Building Bazley's bound for ¹Σ⁺ and ³Σ⁺ in two electrons on three charges 2/3 (line with spacings R and 2R, R = 4 bohr)

Two electrons move in the continuum around fixed point charges: X(1), X(2) and X(3) lie on a line in that order, with spacings R and 2R, where R = 4. In atomic units Ĥ = h₁ + h₂ + 1/r₁₂, with h = −∇²/2 − (2/3)/r_X(1) − (2/3)/r_X(2) − (2/3)/r_X(3). Energies omit the Coulomb energy among the centres, (4/9)/4 + (4/9)/8 + (4/9)/12 ≈ 0.204. The point group is C∞v, of whose rotations about the z axis only multiples of 45° are used to sort the states. In each of the sectors ¹Σ⁺ (totally symmetric) and ³Σ⁺, the levels are E₀ ≤ E₁ ≤ …, with each multiplet counted once. Which configurations carry the lower bound on E₀?

Bounds are rounded outwards (lower ones down, upper ones up), and M's diagonal is rounded up with a margin. Gaps and percentages come from the printed numbers.

The states of h below −0.127 are counted by the eigenvalues above 1 of its Birman–Schwinger kernel. Expanding that in 1155 Sturmians, with a bound on the rest, shows that eigenvalue number 18 is at most 0.977, so there are only 17: 7×σ + 4×π + δ. Gaussian orbitals |i⟩ approximate those, and 5×σ + 3×π + δ more, marked °, allow for correlation. Bounds on their residuals prove h ≥ Σ eᵢ|i⟩⟨i| − 0.127(1 − P), where P projects on all 30. These are the main ones used below, with their radius about the centre of charge, their mean inverse distance from each kind of centre (which shows where they sit) and their e:

orbital | √⟨r²⟩ | ⟨1/r_X(1)⟩ | ⟨1/r_X(2)⟩ | ⟨1/r_X(3)⟩ | e
1σ | 3.94 | 0.43 | 0.54 | 0.11 | −0.4984
2σ | 5.10 | 0.47 | 0.39 | 0.16 | −0.3827
3σ | 6.71 | 0.14 | 0.18 | 0.60 | −0.3605
4σ | 6.3 | 0.15 | 0.24 | 0.19 | −0.2202
5σ | 7.4 | 0.20 | 0.18 | 0.14 | −0.1837
7σ | 11 | 0.10 | 0.12 | 0.17 | −0.1501
9σ° | 8.3 | 0.23 | 0.17 | 0.23 | −0.0857
11σ° | 8.6 | 0.40 | 0.17 | 0.23 | −0.0608

Without repulsion a configuration has its bare energy, the sum of its e. A state with an electron outside P is only known to lie above −0.4984 − 0.127 = −0.6254, a ceiling on every bound from these orbitals. Bazley's projection restores part of the repulsion: by Cauchy–Schwarz, 1/r₁₂ is at least the operator that is (Q r₁₂ Q)⁻¹ on a set Q of configurations and 0 elsewhere, so that replacement lowers every level. A bound is set either by an eigenvalue of the matrix inside Q or by something left outside. Q starts from the lowest configuration. Each later step adds the lowest one outside if that holds the bound down, and otherwise the one that gains most at that step. The first few give a certificate: with their bare energies D on a diagonal and a rounded matrix M ≥ Q r₁₂ Q, completing squares in D + M⁻¹ − x leaves as many negative ones as there are eigenvalues below x. That is done with the exact M⁻¹ and shown rounded, without terms under 0.0005, and rounding M and x can leave it a little below the table's row for the same configurations. The conclusions use each table's last row, and not these short certificates.

¹Σ⁺ has 12·13/2 (σ⊗σ) + 7·8/2 (π⊗π) + 2·3/2 (δ⊗δ) = 109 configurations. From above, 256 correlated Gaussians give −0.7568, which leaves 0.2400 to recover from bare (1σ)².

added to Q | its bare energy | bound set by | E₀ ≥ | recovered
(1σ)² | −0.4984 − 0.4984 = −0.9968 | 1σ 2σ | −0.8811 | 48.2%
1σ 2σ | −0.4984 − 0.3827 = −0.8811 | 1σ 3σ | −0.8589 | 57.5%
1σ 3σ | −0.4984 − 0.3605 = −0.8589 | (2σ)² | −0.7654 | 96.4%
(2σ)² | −0.3827 − 0.3827 = −0.7654 | Q's matrix | −0.7590 | 99.1%
1σ 5σ | −0.4984 − 0.1837 = −0.6821 | Q's matrix | −0.7587 | 99.2%
2σ 3σ | −0.3827 − 0.3605 = −0.7432 | Q's matrix | −0.7584 | 99.3%
1σ 9σ° | −0.4984 − 0.0857 = −0.5841 | Q's matrix | −0.7583 | 99.4%
all 109 |  | Q's matrix | −0.7574 | 99.8%

For the first five, with x = −0.76:

rows of M | rows of M⁻¹, to four decimals | diagonal of D + M⁻¹ − x
3.49  −0.07  −0.34  0.84  0.16 | 0.2987  0.0098  0.0080  −0.0447  −0.0084 | 0.0619
−0.07  3.83  −2.06  0.02  −0.08 | 0.0098  0.3003  0.0722  0.0111  0.0120 | 0.1792
−0.34  −2.06  8.90  −0.97  −0.81 | 0.0080  0.0722  0.1335  0.0233  0.0172 | 0.0346
0.84  0.02  −0.97  5.53  −0.45 | −0.0447  0.0111  0.0233  0.1930  0.0159 | 0.1876
0.16  −0.08  −0.81  −0.45  7.17 | −0.0084  0.0120  0.0172  0.0159  0.1427 | 0.2206

The quadratic form is about 0.221(v₅ − 0.038v₁ + 0.054v₂ + 0.078v₃ + 0.072v₄)² + 0.186(v₄ − 0.236v₁ + 0.055v₂ + 0.119v₃)² + 0.178(v₂ + 0.071v₁ + 0.394v₃)² + 0.0502(v₁ + 0.178v₃)² + 0.0015v₃². Outside Q nothing is below 2σ 3σ at −0.7432, so E₀ ≥ −0.76, against the table's −0.7587. Ignoring everything outside Q, (1σ)² alone, with its own ⟨r₁₂⟩, would give the false −0.9968 + 1/3.479 ≈ −0.709. Using only M's diagonal would give −0.747, which is 0.0098 above the upper bound.

³Σ⁺ has 12·11/2 (σ⊗σ) + 7·6/2 (π⊗π) + 2·1/2 (δ⊗δ) = 88 configurations. From above, 256 correlated Gaussians give −0.7563, which leaves 0.1248 to recover from bare 1σ 2σ.

added to Q | its bare energy | bound set by | E₀ ≥ | recovered
1σ 2σ | −0.4984 − 0.3827 = −0.8811 | 1σ 3σ | −0.8589 | 17.8%
1σ 3σ | −0.4984 − 0.3605 = −0.8589 | Q's matrix | −0.7586 | 98.2%
2σ 3σ | −0.3827 − 0.3605 = −0.7432 | Q's matrix | −0.7581 | 98.6%
1σ 5σ | −0.4984 − 0.1837 = −0.6821 | Q's matrix | −0.7579 | 98.7%
1σ 4σ | −0.4984 − 0.2202 = −0.7186 | Q's matrix | −0.7577 | 98.9%
1σ 7σ | −0.4984 − 0.1501 = −0.6485 | Q's matrix | −0.7575 | 99.0%
1σ 11σ° | −0.4984 − 0.0608 = −0.5592 | Q's matrix | −0.7574 | 99.1%
all 88 |  | Q's matrix | −0.7569 | 99.5%

For the first three, with x = −0.759:

rows of M | rows of M⁻¹, to four decimals | diagonal of D + M⁻¹ − x
5.52  −1.54  0.85 | 0.1913  0.0305  −0.0109 | 0.0692
−1.54  9.08  −1.64 | 0.0305  0.1182  0.0163 | 0.0183
0.85  −1.64  10.30 | −0.0109  0.0163  0.1006 | 0.1164

The quadratic form is about 0.116(v₃ − 0.094v₁ + 0.140v₂)² + 0.0682(v₁ + 0.469v₂)² + 0.0010v₂². Outside Q nothing is below 1σ 4σ at −0.7186, so E₀ ≥ −0.759, against the table's −0.7581. Ignoring everything outside Q, 1σ 2σ alone, with its own ⟨r₁₂⟩, would give the false −0.8811 + 1/5.505 ≈ −0.699. Using only M's diagonal would give −0.749, which is 0.0073 above the upper bound.

Taking out of the full Q every configuration with an orbital of one symmetry lowers the bounds by:

orbitals | ¹Σ⁺ | ³Σ⁺
σ | 0.2394 (to bare (1σ)²) | 0.1242 (to bare 1σ 2σ)
π | 0.0002 | 0.0001
δ | under 0.0001 | under 0.0001

The full bounds took 21 s. In the vector that attains each (uncertified), the slack comes from the projected repulsion and from replacing h by e. Those two parts reach from the unrounded bound up to that vector's own true energy, and so need not add up to the gap to the Gaussians' upper bound. That gap is also given relative to the ionization energy (the ion's ground energy, from a separate trial function, less this level's upper bound: −0.498 + 0.756 = 0.258 for ¹Σ⁺, −0.498 + 0.756 = 0.258 for ³Σ⁺).

sector | leading weights | true − projected repulsion | ⟨h₁ + h₂⟩ − bare | gap
¹Σ⁺ | 1σ 3σ 0.814, 1σ 2σ 0.119, (1σ)² 0.026 | 0.1033 − 0.1032 = 0.0001 | 0.0005 | 0.0006 (0.23%)
³Σ⁺ | 1σ 3σ 0.785, 1σ 2σ 0.176, 2σ 3σ 0.030 | 0.1012 − 0.1011 = 0.0001 | 0.0004 | 0.0006 (0.23%)